Certifying the spin gap of an acyclic C₁₂H₁₄ non-Kekulé diradical in the Pariser–Parr–Pople model

The molecule is C₁₂H₁₄, with the SMILES [CH2]C([CH2])=CC=CC(=C)C(=C)C=C. Its 12 carbons, numbered in that order, have one π orbital each, and the 11 bonds are 1–2–3, 4–5–6–7–8, 9–10, 11–12, 2–4, 7–9 and 9–11. The Hamiltonian is H = −t Σ hᵢⱼ + U Σ nᵢ↑nᵢ↓ + Σ Vᵢⱼ(nᵢ − 1)(nⱼ − 1), where hᵢⱼ = Σσ (c†ᵢσ cⱼσ + h.c.) hops along a bond. Here t = 2.4 eV and U = 8 eV. The geometry is idealized as flat, with bonds of 1.4 Å and 120° angles; 1–2–4–5, 2–4–5–6, 4–5–6–7, 5–6–7–9, 6–7–9–11 and 7–9–11–12 are trans. The last sum has each pair of atoms once. At r Å apart, Vᵢⱼ is the screened form U/(2√(1 + 0.6117r²)) rounded to 0.01 eV, which at the shortest distances gives 2.70 eV at 1.40 Å, 1.87 eV at 2.42 Å and 1.66 eV at 2.80 Å.

For 12 π electrons in this finite lattice model, E(S) is the lowest energy with total spin S. Which spin lies lowest, and by how much?

Bounds are rounded outwards (lower ones down, upper ones up). Gaps and ratios come from the rounded numbers.

The Hückel levels are ±5.114, ±4.480, ±3.281, ±2.168, ±1.293 and 0 (twice) eV, so 12 free electrons leave an open shell, with two in the two orbitals at 0 eV. That level is spanned by |1⟩ − |3⟩ and |1⟩ − |4⟩ + |6⟩ − |8⟩. Atoms 1, 3, 4, 6, 8, 9 and 12 form one sublattice, against five in the other, so Ovchinnikov's rule suggests S = 1. The table has the first four of the seven possible spins.

S | multiplets | free electrons | E(S) ≤ (Lanczos vector)
0 | 226,512 | −32.67 | −20.200
1 | 382,239 | −32.67 | −20.551
2 | 196,625 | −30.09 | −18.951
3 | 44,044 | −25.75 | −16.185

The trial states suggest Δ = E(0) − E(1) ≈ 0.351 eV, but a positive lower bound on Δ needs a lower bound on E(0) above −20.551 eV. We minimize ⟨H⟩ over moments for which ⟨A†B⟩ is a positive semidefinite matrix, and verify the dual solution in interval arithmetic. The sector enters as ⟨A†Z⟩ = 0 for Z = Σnᵢ − 12 and the total Sᶻ − S and S⁺, which annihilate a multiplet's top state. Moments are averaged over particle–hole conjugation. Rung 0 draws A and B from 1, cᵢσ, nᵢ, nᵢ↑nᵢ↓, cᵢ↑cᵢ↓ and the spins Sᵢ, and each later rung adds a family, all together with adjoints, spin-rotated images and i ↔ j.

rung | added | moments | seconds | E(0) ≥ | E(1) ≥ | Δ ≥ | Δ ≤
0 | – | 311 and 552 | 0.4 | −32.672 | −32.672 | −12.121 | 12.472
1 | nᵢ↓cᵢ↑ on the 12 atoms | 408 and 750 | 0.7 | −23.222 | −22.736 | −2.671 | 2.536
2 | c†ᵢσ cⱼσ′ and cᵢσ cⱼσ′ on the 11 bonds | 809 and 1730 | 4.8 | −21.867 | −21.564 | −1.316 | 1.364
3 | Sᶻᵢcⱼ↑ + S⁻ᵢcⱼ↓ on the 11 bonds | 1113 and 2338 | 11 | −21.088 | −20.998 | −0.537 | 0.798
4 | nᵢcⱼ↑ on the 11 bonds | 1585 and 3295 | 28 | −21.017 | −20.928 | −0.466 | 0.728

No rung proves Δ > 0: the last leaves 0.817 eV between the bounds on E(0), which is 2.3 times the expected gap. The differences of each rung's two lower bounds, −0.486, −0.303, −0.090 and −0.089 eV from rung 1 on, are only estimates, and rungs 1, 2, 3 and 4 have the sign opposite to the trial states'.

Fixing Sᶻ = 0 alone could never prove this order, since the triplet has such a component too. At rung 2 the bound with no condition on the spin is −21.962 eV, against −21.867 eV for S = 0.

Some uncertified moments at rung 4, beside the trial states', are:

moment | S = 0, optimum | S = 0, trial | S = 1, optimum | S = 1, trial
⟨Sᶻ₁⟩ | 0.000 | 0.000 | 0.322 | 0.338
⟨Sᶻ₂⟩ | 0.000 | 0.000 | −0.082 | −0.101
⟨Sᶻ₃⟩ | 0.000 | 0.000 | 0.321 | 0.337
⟨Sᶻ₄⟩ | 0.000 | 0.000 | 0.173 | 0.213
⟨Sᶻ₅⟩ | 0.000 | 0.000 | −0.055 | −0.092
⟨Sᶻ₆⟩ | 0.000 | 0.000 | 0.154 | 0.197
⟨Sᶻ₇⟩ | 0.000 | 0.000 | −0.036 | −0.062
⟨Sᶻ₈⟩ | 0.000 | 0.000 | 0.177 | 0.182
⟨h₁₂⟩ | 1.113 | 1.211 | 1.110 | 1.129
⟨h₂₃⟩ | 1.114 | 1.221 | 1.112 | 1.132
⟨h₂₄⟩ | 0.904 | 0.568 | 0.904 | 0.852
⟨h₄₅⟩ | 1.266 | 1.480 | 1.218 | 1.217
⟨h₅₆⟩ | 1.142 | 0.901 | 1.188 | 1.188
⟨h₆₇⟩ | 1.017 | 1.087 | 0.977 | 0.921
⟨h₇₈⟩ | 1.256 | 1.219 | 1.291 | 1.375
⟨h₇₉⟩ | 0.762 | 0.678 | 0.752 | 0.676
electrons per orbital at −2.168 | 1.856 | 1.839 | 1.848 | 1.849
electrons per orbital at −1.293 | 1.774 | 1.788 | 1.750 | 1.792
electrons per orbital at 0.000 | 1.000 | 1.000 | 1.000 | 1.000
electrons per orbital at 1.293 | 0.226 | 0.212 | 0.250 | 0.207

For the plain Hubbard model on the same graph, in units of t, the first rungs give these lower bounds on Δ.

model | E(1) ≤ | E(0) ≤ | difference | rung 1 | rung 2 | rung 3
Hubbard, U = 1t | −11.083 | −10.983 | 0.100 | −0.317 | −0.279 | −0.094
Hubbard, U = 2t | −9.038 | −8.899 | 0.139 | −0.651 | −0.521 | −0.190
Hubbard, U = 4t | −6.219 | −6.084 | 0.135 | −1.079 | −0.800 | −0.315